Deep tunnelling of CD₃ in 1-methylaziridine

The CD₃ group of 1-methylaziridine (SMILES CN1CC1) turns about its C–N bond. In cm⁻¹, on 2π-periodic functions,

H = −3.16 d²/dφ² + V, V = 1270(1 − cos 3φ)/2 − 17(1 − cos 6φ)/2.

V was fitted to MP2/def2-TZVP energies along a relaxed scan, and F = 3.16 comes from the reduced moment of inertia; the rounded numbers define H.

The ground state, of energy E₀, has period 2π/3. The lowest level whose state gains a phase exp(2πi/3) over that angle lies higher by δ. Bound δ without subtracting two energies. All claims are about this model, not about experiment.

Bounds on E₀, δ and the integrals M and R are rounded outwards (lower ones down, upper ones up), but the tabulated q± and ψ± to the nearest. Ratios, percentages and bounds on δ come from the printed numbers.

Put θ = 3φ, let ψ be the ground state, and write M = ∫ψ² dθ and R = ∫ψ⁻² dθ over one period. Write the other state as fψ, with f(θ + 2π) = exp(2πi/3)f(θ). Then δ = min 28.44∫ψ²|f′|²/∫ψ²|f|². Over any period f changes by √3|f|, so by Cauchy–Schwarz 3|f|² ≤ R∫ψ²|f′|², and δ ≥ 85.32/(MR). Since 4·17 < 1270, V rises all the way from θ = 0 to π, and ψ falls. Now try f = 1 + (exp(2πi/3) − 1)t, with t(θ) = R⁻¹∫₀^θ ψ⁻². It has |f|² = 1 − 3t(1 − t), and ψ²t ≤ θ/R up to π, so ∫ψ²|f|² ≥ M − 3π²/R and δ ≤ 85.32/(MR − 3π²).

A rough E₀ is enough. With c = cos θ, exp(3.13c) has local energy 339.3762 − 545.9828c + 295.6238c² ≥ 87.2, which is Barta's lower bound. The state cos^12(θ/2) has ⟨c⟩ = 12/13 and energy 28.44·12²/92 + 1270/26 − 17·25/(13·14) ≈ 44.51 + 48.85 − 2.34. So 87.2 ≤ E₀ ≤ 91.1.

Start at the barrier top with ψ = 1, ψ′ = 0, and follow ψ″ = qψ, q = (V − E₀)/28.44, into the well. By Sturm's comparison a larger q makes ψ larger. On 4 steps of 45°, use q₊ = (max V − 87.2)/28.44 or q₋ = (min V − 91.1)/28.44, with values of ψ± at each step's end:

θ | V | q₋ | q₊ | ψ₋ | ψ₊
180° to 135° | 1270.0 to 1075.5 | 34.61 | 41.59 | 50.8 | 79.2
135° to 90° | 1075.5 to 618.0 | 18.53 | 34.75 | 1770 | 8500
90° to 45° | 618.0 to 177.5 | 3.038 | 18.66 | 11700 | 299000
45° to 0° | 177.5 to 0.0 | −3.203 | 3.175 | held | 2020000

The first entries are cosh(5.883π/4) and cosh(6.449π/4). ψ₋ is held constant from the step on which it would turn down, since the true ψ keeps rising. Integrating exactly, M ≤ 2∫ψ₊² ≤ 1.98×10¹² and R ≤ 2∫ψ₋⁻² ≤ 0.340, which already proves δ ≥ 1.26×10⁻¹⁰ cm⁻¹. The table refines the steps, and its starred rows use 90.919 ≤ E₀ ≤ 90.921, from 13 plane waves and a Schur complement.

steps | M | R | δ | upper/lower | time
4 | [2.82×10⁸, 1.98×10¹²] | [0.310, 0.340] | [1.26×10⁻¹⁰, 9.76×10⁻⁷] | 7700 | <1 ms
20 | [1.70×10¹⁰, 1.05×10¹¹] | [0.3103, 0.3123] | [2.60×10⁻⁹, 1.62×10⁻⁸] | 6.2 | 2 ms
100 | [3.43×10¹⁰, 5.33×10¹⁰] | [0.31056, 0.31131] | [5.14×10⁻⁹, 8.01×10⁻⁹] | 1.56 | 8 ms
500 | [3.94×10¹⁰, 4.65×10¹⁰] | [0.31063, 0.31120] | [5.89×10⁻⁹, 6.98×10⁻⁹] | 1.19 | 40 ms
2500 | [4.05×10¹⁰, 4.53×10¹⁰] | [0.31065, 0.31119] | [6.05×10⁻⁹, 6.79×10⁻⁹] | 1.12 | 200 ms
2500* | [4.069×10¹⁰, 4.127×10¹⁰] | [0.3111485, 0.3111575] | [6.644×10⁻⁹, 6.739×10⁻⁹] | 1.014 | 200 ms
20000* | [4.0942×10¹⁰, 4.1015×10¹⁰] | [0.3111522, 0.3111537] | [6.685×10⁻⁹, 6.698×10⁻⁹] | 1.0019 | 1.5 s

At 2500 steps the rough E₀ accounts for 88% of ln(upper/lower). In the end E₀ is known to 0.002 cm⁻¹ and δ to 1.3×10⁻¹¹, or 0.19% of itself; subtraction would need both levels to 13 digits (uncertified, it gives 6.6915×10⁻⁹). Half a tunnelling period of the CD₃ group in 1-methylaziridine is about 0.0025 s. Mathieu's deep-well formula 170.64·√(2/π)·s^(3/4)·exp(−4√s), with s = 1270/28.44 ≈ 44.6554 and the term −17(1 − cos 6φ)/2 ignored, gives 5.79×10⁻⁹, or 0.866 times the lower bound.

Gaps and ratios use the printed bounds unless stated. Intermediate decimals and uncertified values are each rounded from full precision. The final bounds are the row with 20000 steps, and the worked staircase is the first row.